Is there a gap in a chain of 3 species with biased exchange?

Each site of an infinite chain has the states |0⟩, |1⟩, |2⟩, and H = Σhᵢ, where hᵢ acts on 2 consecutive sites as P₁ + P₂ + 2P₃ + (1/4)P₄, with orthogonal projectors on
P₁: |01⟩ − 4|10⟩
P₂: |02⟩ − 2|20⟩
P₃: |12⟩ − 3|21⟩
P₄: |11⟩
Bound Δ, the infimum of the positive spectrum over all finite defects and domain walls between zero-energy states.

All bounds are rounded outwards (lower ones down, upper ones up). The percentage width comes from the printed bounds.

The moves conserve the counts N(1) and N(2). Up to period 3, the repeating patterns on which no term acts are 0 and 2.

Upper bounds. H maps a finite defect in such patterns only to other shapes and positions of it, and any positive level among these is at least Δ (z is the Bloch phase per step, tried at ±1). A search of hundreds of defects for low levels gave these examples:
- …222 1 222… only hops, in steps of 1. On it 5H = 10 − 3z − 3z⁻¹. At z = 1 this is 4/5.
- …000 1 000… only hops, in steps of 1. On it 17H = 17 − 4z − 4z⁻¹. At z = 1 this is 9/17.
- …000 2 000… only hops, in steps of 1. On it 5H = 5 − 2z − 2z⁻¹. At z = 1 this is 1/5.

On 3 sites, h₁+h₂ splits the strings on which it acts into connected classes:
001 010 100: [[1,−4,0], [−4,17,−4], [0,−4,16]]/17, eigenvalues 0, 13/17, 21/17
002 020 200 (and 1 more with this spectrum): [[1,−2,0], [−2,5,−2], [0,−2,4]]/5, eigenvalues 0, 3/5, 7/5
011 101 110: [[21,−16,0], [−16,68,−16], [0,−16,81]]/68, characteristic polynomial 4624x³ − 11560x² + 8125x − 1317, eigenvalues 0.231, 0.902, 1.37
012 021 102 120 201 210: [[22,−51,−20,0,0,0], [−51,170,0,0,−34,0], [−20,0,97,−34,0,0], [0,0,−34,85,0,−51], [0,−34,0,0,73,−20], [0,0,0,−51,−20,233]]/85, eigenvalues 0, 0.585, 0.745, 1.42, 2.29, …
111: 1/2
112 121 211: [[9,−12,0], [−12,40,−12], [0,−12,41]]/20, characteristic polynomial 400x³ − 1800x² + 2081x − 378, eigenvalues 0.222, 1.57, 2.71
122 212 221: [[1,−3,0], [−3,10,−3], [0,−3,9]]/5, eigenvalues 0, 7/5, 13/5

A short certificate, checked exactly, is M = {h₁,h₂} + ΣᵢΣ_P aᵢ(P) g(P) Pᵢ ≥ 0, where h = Σg(P) P:
projector | g | a₁, a₂ | g − Σa
P₁ | 1 | 0.73, 0.08 | 0.19
P₂ | 1 | 0.4, 0.41 | 0.19
P₃ | 2 | 0.25, 1.56 | 0.19
P₄ | 1/4 | 0.04, 0.02 | 0.19
The anticommutators have total weight 1 at distance 1, as in H², and farther terms commute and have products ≥ 0. So the translates of M add up to at most H² − 0.19H, and Δ ≥ 0.19.

Lower bounds. Let εₘ be the least nonzero level of m consecutive terms with open ends. Terms more than 1 apart commute, so their products are ≥ 0, and ‖h‖ ≤ 2. Squaring the block and adding its translates, as Knabe did, then gives Δ ≥ (mεₘ − 2)/(m − 1), which no length below makes positive. More flexibly, a semidefinite program makes Σᵢⱼhᵢhⱼ/(m − |i − j|) − γΣhᵢ/m + Y⊗1 − 1⊗Y ≥ 0 on the block, where Y acts on the excited states of m − 1 terms, within each class of strings that they connect. Over all translates Y cancels and only distant products are missing, so H² ≥ γH and Δ ≥ γ.
m | largest matrix | εₘ ≥ | in the class of | unknowns in Y | γ | seconds
2 | 6 | 0.2222 | 112 | 4 | 0.1984 | 0.03
3 | 12 | 0.2057 | 0112 | 40 | 0.19957 | 0.06
4 | 30 | 0.2021 | 01122 | 312 | 0.19968 | 0.2
5 | 90 | 0.2005 | 001122 | 2336 | 0.19971 | 3
6 | 210 | 0.1999 | 0011222 | – | not run | 0.2

What mattered at m = 4. Each version of that inequality is limited by a worst block state (uncertified), whose products at distance 0, 1, … add up to about the best γ, in units of its energy. With Y = 0 it has 15, 37, 35, 13% of its energy on successive terms, whereas Y forces equal shares.
version | % of its energy in the leading parts of h | products by distance | γ
Y = 0 | P₂: 80, P₁: 20, the rest: <1 | 1.002, −0.878, 0.0001, ≈0 | 0.124
no products beyond distance 1 | P₄: 95, P₁: 3, P₃: 2, the rest: <1 | 0.310, −0.111 | 0.1988
full | P₄: 95, P₁: 3, P₃: 2, the rest: <1 | 0.311, −0.112, 0.0003, ≈0 | 0.19968

So 0.19971 ≤ Δ ≤ 1/5, a width of 0.15% of the upper bound.